The best shape of cluster for the extended Hubbard model on the ruby lattice at n = 3/4

Spin-½ electrons move on an infinite two-dimensional lattice with sites A, B, C, D, E and F in each cell. Each cell's bonds, with the far end's cell offset in brackets, are of two types:
  α: A–B, A–F, B–C, C–D, D–E, E–F
  β: A–C(1,0), F–D(1,0), A–E(0,1), B–D(0,1), E–C(1,−1), F–B(1,−1)
Each site has four bonds.

  H = Σ_bonds [−t T_ij + V n_i n_j] + Σ_sites U d_i,

with T_ij = Σ_σ (c†_iσ c_jσ + h.c.), n_i = n_i↑ + n_i↓ and d_i = n_i↑ n_i↓. Here t = 1, V = 3 and U = 12. There are n = 3/4 electrons per site, or 9/2 per cell, and e is the ground-state energy per site.

Which of these clusters of four sites gives the highest lower bound on e? Sites are named by position, so B10 is site B of cell (1,0).
  (a) A00 B00 C00 E01
  (b) A00 B00 C01 D01
  (c) A00 B00 C00 D01
  (d) A00 B00 D01 C10
  (e) A00 B00 E01 C10
  (f) A00 B00 D01 E01

Bounds are rounded outwards (lower ones down, upper ones up), and a tiny safety margin can shift even round values. Gaps come from the printed numbers.

Averaging a ground state over the lattice's symmetries keeps its energy and gives equivalent terms equal means. All sites are equivalent. So if a cluster operator h has the same total coefficient, for each type of term, as one cell of H − μ Σ n_i, then 6e − 4.5μ = ⟨h⟩, which is at least the lowest level λ of h over all sectors of particle number and Sᶻ. Each bound has its own best μ, and a cluster's means refer to a mixture of the lowest states of h with the right density. A cell has six α bonds and six β bonds, so with the sites numbered as listed, equal weights are:
cluster | bonds | shape | weight of a bond (α, β) | of a site
(a) | α 12 23, β 14 | path | 3, 6 | 3/2
(b) | α 12 34, β 24 | path | 3, 6 | 3/2
(c) | α 12 23, β 24 | star | 3, 6 | 3/2
(d) | α 12, β 14 23 | path | 6, 3 | 3/2
(e) | α 12, β 13 14 34 | triangle, one dangling site | 6, 2 | 3/2
(f) | α 12 34, β 14 23 | 4-ring | 3, 3 | 3/2

Upper bounds come from trial states. Uncorrelated sites, filled at random so as to minimize just the on-site terms, have energy 3.375. A Hartree–Fock state in a doubled cell (local spins up to 0.44, a net spin of 0.04 per site, densities that differ by up to 0.63 on equivalent sites) gives e ≤ 2.3824. Separate strips holding 11/12 of the bonds, in matrix-product states of bond dimension 120, give e ≤ 2.2181. A gap is the distance from a lower bound to 2.2181, relative to the energy 3.375 − 2.2181 = 1.1569 gained over the uncorrelated sites.

Each bound is at its best μ. N lists the particle numbers in one optimal mixture, with uncertified probabilities.
cluster | equal weights | optimized weights | gap | N | seconds
(a) | 0.2603 | 0.8020 | 122% | 2 (0.08), 3 (0.84), 4 (0.08) | 0.2
(b) | 0.0399 | 0.8811 | 116% | 3 | 0.1
(c) | −0.4582 | 1.1715 | 90% | 2 (0.40), 3 (0.20), 4 (0.40) | 0.1
(d) | 0.0399 | 0.8811 | 116% | 3 | 0.1
(e) | 0.2588 | 1.2932 | 80% | 2 (0.116), 3 (0.768), 4 (0.116) | 0.2
(f) | 1.3205 | 1.3205 | 78% | 3 | <0.1

Cluster (f) is best either way. Here a cluster with more bonds always gives the better optimized bound. Reweighting helps (c) most, by 1.6297.

The weights of (a), at μ = 9.91, round to
  h = −3.91 T_12 − 2.09 T_23 − 6 T_14 + 42.56 d_1 + 15.47 d_2 − 0.85 d_3 + 14.82 d_4 + 16.1 n_1 n_2 + 1.9 n_2 n_3 + 18 n_1 n_4 − 30.53 n_1 − 15.43 n_2 − 0.12 n_3 − 13.38 n_4.
With 0, 1, 2, … electrons the lowest levels are about 0.00, −33.21, −39.781, −39.783, −39.787, −34.75, −25.68, 15.69, 97.08. The proved minimum gives e ≥ [−39.7869 + 9.91 × 4.5]/6 ≥ 0.8013. A separate certificate, not shown, has less rounded coefficients, and its own minimum over all particle numbers gives 0.8020.

The weights of (e), at μ = 11.16, round to
  h = −6 T_12 − 5.52(T_13 + T_14)/2 − 0.48 T_34 + 46.1 d_1 + 16.95 d_2 + 8.95(d_3 + d_4)/2 + 18 n_1 n_2 + 16.25(n_1 n_3 + n_1 n_4)/2 + 1.75 n_3 n_4 − 33.81 n_1 − 15.23 n_2 − 17.92(n_3 + n_4)/2.
The levels are about 0.00, −36.11, −42.464, −42.462, −42.456, −40.50, −38.30, 0.25, 82.08. The proved minimum gives e ≥ [−42.4645 + 11.16 × 4.5]/6 ≥ 1.2925. A separate certificate with less rounded coefficients gives 1.2932.

For (f) the weights, at μ = 9.28, round to
  h = −6(T_12 + T_34)/2 − 6(T_14 + T_23)/2 + 72(d_1 + d_2 + d_3 + d_4)/4 + 18(n_1 n_2 + n_3 n_4)/2 + 18(n_1 n_4 + n_2 n_3)/2 − 55.68(n_1 + n_2 + n_3 + n_4)/4.
The levels are about 0.00, −19.92, −33.840, −33.837, −26.76, −7.68, 18.48, 58.56, 104.64. The proved minimum gives e ≥ [−33.8401 + 9.28 × 4.5]/6 ≥ 1.3199. A separate certificate with less rounded coefficients gives 1.3205.

The gap 0.8976 of (f) splits among the terms of H by the difference of their uncertified means:
term | coefficient per site | mean in the bound | in the best trial state | part of the gap
T_ij on α bonds | −1 | 0.9015 | 0.2619 | 0.640
T_ij on β bonds | −1 | 0.9015 | 0.8465 | 0.055
d_i | 12 | 0.0902 | 0.0277 | −0.750
n_i n_j on α bonds | 3 | 0.3402 | 0.5183 | 0.534
n_i n_j on β bonds | 3 | 0.3402 | 0.4799 | 0.419

Two shapes can share H, each adding its own λ. Pairing (f) with (e) gives 1.4237, and pairing it with (a), (b), (c) or (d) gains nothing at this precision.

Result: 1.4237 ≤ e ≤ 2.2181, a gap of 69%. The lower bound comes from pairing (f) with (e), by a separate certificate that is not shown. The best mean-field energy found, 2.3824, is too high by 0.1643 to 0.9587.

With U and V tripled, the optimized bounds become (a) 6.9898, (b) 7.0371, (c) 7.4370, (d) 7.0371, (e) 7.6833 and (f) 7.4255, so now (e) is best.